A spin glass with unequal bonds on the square lattice, repeating every 24 sites

The infinite square lattice consists of the integer points (x, y), with metric R² = x² + y². Spins σ = ±1 have H = −Σ J σσ′, with bonds on the pairs at R² = 1. The couplings have periods (6,0) and (0,4). Counting x from 0 along each row, the rows y = 0 to 3 of a cell are abcdef, ghijkl, mnopqr, stuvwx. Two letters name a bond, which may cross into the next cell. Unless listed, J = 1.

Sample 1: J = −1 on ab, as, bh, ew, fl; J = −2 on jp, lr; J = 2 on ag, ci, ef, ek, pq; J = −3 on hi; J = 3 on de, gl, gm, kq, mn, op, wx.
Sample 2: J = −1 on rx; J = −2 on dj, dv, gh, gm; J = 2 on cd, ef, ew, fx, gl, jk, pq; J = −3 on io, mr, ms, qr; J = 3 on af, bc, ci, hi, kl, mn, op, pv, sx, tu, wx.
Sample 3: J = −1 on ek, fx, gm, mr, ms; J = −2 on ag, bt, gh, jk; J = 2 on ab, wx; J = −3 on as, ci, ef, mn, uv; J = 3 on af, de, gl, hi, kl, nt, op, ou, rx.
Sample 4: J = −1 on bt, ef, jp, uv, wx; J = −2 on ek, kl; J = 2 on ab, dj, lr, mr, ms, no, op, ou, pq, rx, st; J = −3 on as, bc, ew, gh, vw; J = 3 on bh, de, fl, gl, hn, jk, pv, qw.

Bound each sample's ground-state energy per cell, E₀, over all configurations of the infinite lattice.

Per cell, E = −S + 2W, where S is the sum of the strengths |J|, and W is that sum over the broken (positive) terms. A loop with a negative product of J is frustrated: it must break a bond. If such loops are weighted so that those through each term add to at most its strength, their total weight is at most W. Those tried here repeat no letter, and loops must close in the infinite lattice.

Sample 1 has S = 71. Its shortest candidates have 4 terms (aflg, afxs, dewv, eflk, efxw, glrm, hion, ijpo, jkqp, klrq), and the best weights give W ≥ 6. Breaking af, ew, io, jk, kl, mr in every cell would pay for these, but gives dekqpj no break. Allowing up to 6, 8 terms (28, 102 candidates) gives 15/2, 8.
The certificate puts weight 1 on glrm; 1/2 on aflg, afxs, dewv, eflk, efxw, jkqp, klrq, dekqpj, ghionm, glrxsm, hioutn, cdekqpji, dekqwvpj, hijkqpon. So E₀ ≥ −71 + 2·8 = −55.
Setting σ = +1 only on b, c, d, e, f, i, j, and reversing all spins with each step of (0,4), breaks af, ek, ew, io, jk, lr, so W = 8 and E₀ = −55. The shortest loops proved 75% of W.

Sample 2 has S = 89. Its shortest candidates have 4 terms (abhg, cdji, cdvu, dekj, dewv, hion, ijpo, klrq, mnts, mrxs), and the best weights give W ≥ 8. Breaking ab, cu, de, hn, ij, kq, nt, rx in every cell would pay for these, but gives aghbts no break. Allowing up to 6, 8 terms (36, 128 candidates) gives 21/2, 11.
The certificate puts weight 1 on cdvu, hion, mrxs, mrqwxs; 1/2 on abhg, cdji, dekj, dewv, ijpo, klrq, mnts, aghbts, glkqrm, jklrqp, abcihglf, bcdvpout, ghioutnm, mrqpvwxs. So E₀ ≥ −89 + 2·11 = −67.
Setting σ = −1 only on b, c, d, h, i, m, n breaks ab, bt, cu, de, ij, no, nt, qr, rx, so W = 11 and E₀ = −67. The shortest loops proved 73% of W. A ground state can break terms with spare strength only at zero density, and here these are af, as, bc, ci, dj, ef, ek, ew, fl, fx, gl, gm, hi, io, jk, kl, mn, op, pq, pv, sx, tu, wx.

Sample 3 has S = 82. Its shortest candidates have 4 terms (aflg, bcih, bcut, cdji, cdvu, ghnm, jkqp, opvu), and the best weights give W ≥ 6. Breaking bc, cd, fl, gm, jp, pv in every cell would pay for these, but gives afeklg no break. Allowing up to 6 terms (30 candidates) gives 8.
The certificate puts weight 1 on aflg, bcih, cdvu, jkqp, opvu, afeklg, ghnmrl, ghionm. So E₀ ≥ −82 + 2·8 = −66.
Setting σ = +1 only on c, f, g, k, l, m, q, r, v, w, x, and reversing all spins with each step of (6,0) or (0,4), breaks bc, cd, gl, gm, pq, pv, so W = 8 and E₀ = −66. The shortest loops proved 75% of W.

Sample 4 has S = 87. Its shortest candidates have 4 terms (abhg, afxs, bcih, cdvu, dekj, eflk, efxw, ghnm, ijpo, jkqp, klrq, opvu, pqwv, qrxw), and the best weights give W ≥ 11. Breaking ag, ci, ek, fx, gm, ij, pq, qr, uv in every cell would pay for these, but gives abhglf no break. Allowing up to 6 terms (38 candidates) gives 12.
The certificate puts weight 2 on dekj, pqwv; 1 on abhg, bcih, efxw, ghnm, ijpo, klrq, opvu, abhglf. So E₀ ≥ −87 + 2·12 = −63.
Setting σ = +1 only on c, d, e, j, k, q, w, and reversing all spins with each step of (0,4), breaks ci, ek, fx, gh, ij, pq, qr, uv, so W = 12 and E₀ = −63. The shortest loops proved 92% of W.

All this took 0.4 s, with the cell's loops already listed.